Grand potential of free fermions on the prismatic pentagonal lattice at T = 1/2

The infinite prismatic pentagonal lattice has sites A, B and C in each cell (r₁,r₂). The bonds are A–B, A–B(−1,0), A–C(0,−1), B–C, C–C(1,0) and their translates, where a bare letter means cell 0. Spinless fermions hop with the one-particle matrix h, whose elements are −1 on every bond, with site energies 1 on A, B and −1 on C measured from the chemical potential. With Boltzmann's constant 1, bound W = 1/6 − T ln 2 − Ω, where Ω is the grand potential per site.

Bounds are rounded outwards (lower ones down, upper ones up), and the gaps between them come from the printed numbers.

Over h's eigenvalues ε, Ω = ⟨ε⟩/2 − T⟨ln 2cosh(ε/2T)⟩. So W is the mean of g(x) = (1/2) ln cosh(√x) over the spectrum of x = h². As a sum of T ln(1 + x/ν²) over Matsubara frequencies ν, g has derivatives of alternating sign. The absolute entries of h map the site weights (2, 2, 3) to (9, 9, 13), at most 9/2 times as much, so x ≤ 81/4.

Summing the squares in a row of hᵏ gives the diagonal of h²ᵏ.
At A and B, h²: 4×1² = 4; h⁴: 4² + 2×2² + 7×1² = 31; h⁶: 3×8² + 7² + 4×2² + 13×1² = 270; h⁸: 31² + 2×18² + 2×13² + 3×10² + 2×9² + 2×3² + 10×2² + 18×1² = 2485.
At C, h²: 5×1² = 5; h⁴: 5² + 2×2² + 10×1² = 43; h⁶: 2×10² + 9² + 2×7² + 2×3² + 4×2² + 14×1² = 427; h⁸: 43² + 2×26² + 2×16² + 4×10² + 4×9² + 2×4² + 4×3² + 14×2² + 14×1² = 4575.

For k = 0, 1, …, the moments mₖ = ⟨xᵏ⟩ begin 1, 13/3, 35, 967/3, 9545/3, 99103/3, 357041, 11964553/3. The means of (81/4 − x)xᵏ begin 191/12, 211/4, 4637/12, 40147/12, 376733/12, 1247617/4.

A Gauss, Radau or Lobatto rule replaces the spectrum by a few weighted nodes with the same moments up to order K, fixing none, one or both ends of x's range as nodes. The others are the roots of a polynomial that is orthogonal under the weight which vanishes at those ends. The rule integrates a Hermite interpolant of g, whose remainder has one sign, so rules with a node at 0 give lower bounds and the others upper bounds.
K = 1: Lobatto gives (191/243) g(0) + (52/243) g(81/4), so W ≥ 0.407.
   Gauss gives g(13/3), so W ≤ 0.702.
K = 2: Radau gives (146/315) g(0) + (169/315) g(105/13), so W ≥ 0.577.
   Radau gives 0.9398 g(633/191) + 0.06018 g(81/4) ≈ 0.542 + 0.115, so W ≤ 0.657.
K = 3: Lobatto gives 0.4304 g(0) + 0.55715 g(4637/633) + 0.01244 g(81/4) ≈ 0 + 0.5621 + 0.0237, so W ≥ 0.585.
   Gauss, from the roots of 73x² − 768x + 773, gives 0.6121 g(1.127) + 0.3879 g(9.393) ≈ 0.1474 + 0.4604, so W ≤ 0.608.
K = 4: Radau, from the roots of 773x² − 11275x + 33568, gives 0.3505 g(0) + 0.38936 g(4.1685) + 0.260165 g(10.4175) ≈ 0 + 0.26579 + 0.32989, so W ≥ 0.5956.
   Radau, from the roots of 242489x² − 2366428x + 1955641, gives 0.573876 g(0.911557) + 0.422604 g(8.84735) + 0.0035203 g(81/4) ≈ 0.114707 + 0.482594 + 0.006701, so W ≤ 0.6041.
K = 5: Lobatto, from the roots of 1955641x² − 26155175x + 67564656, gives 0.3299 g(0) + 0.3600 g(3.498) + 0.3090 g(9.876) + 0.001121 g(81/4) ≈ 0 + 0.2161 + 0.3787 + 0.0021, so W ≥ 0.5969.
   Gauss, from the roots of 17647x³ − 325725x² + 1485152x − 723500, gives 0.4897 g(0.5520) + 0.35936 g(6.5282) + 0.15091 g(11.378) ≈ 0.06215 + 0.33563 + 0.20231, so W ≤ 0.6001.

Gaps are relative to the last row's midpoint, W ≈ 0.599, and some odd K are skipped.
K | W ≥ | W ≤ | gap/W
6 | 0.5985 | 0.5998 | 0.22%
7 | 0.59879 | 0.59927 | 0.080%
8 | 0.59903 | 0.59922 | 0.032%
10 | 0.599088 | 0.599117 | 0.0048%
12 | 0.5990974 | 0.5991020 | 0.00077%
14 | 0.59909895 | 0.59909973 | 0.00013%
15 | 0.59909905 | 0.59909939 | 5.7×10⁻⁵%
These rules and 20 exact moments took 0.1 s. The high-temperature series begins 13/12 − 35/24 + 967/270 − 32453/3024 ≈ −7.525, with growing terms. At K = 8, knowing only x ≤ 81/2 gives W ≤ 0.59924, and having no ceiling W ≤ 0.59927, which multiply the gap by 1.1 and 1.3.

Now reverse the hopping's sign on the C–C(1,0) bonds.
At A and B, h²: 4×1² = 4; h⁴: 4² + 2×2² + 7×1² = 31; h⁶: 3×8² + 7² + 2×4² + 2×2² + 13×1² = 294.
At C, h²: 5×1² = 5; h⁴: 5² + 2×2² + 10×1² = 43; h⁶: 2×10² + 9² + 2×7² + 2×3² + 4×2² + 14×1² = 427.
The moments become 1, 13/3, 35, 1015/3, 10633/3, 116623/3, …, first differing at m₃. With the same K for both models, it takes K = 5 to prove that this lowers Ω, by W ≥ 0.6051 against the old bound, W ≤ 0.6001.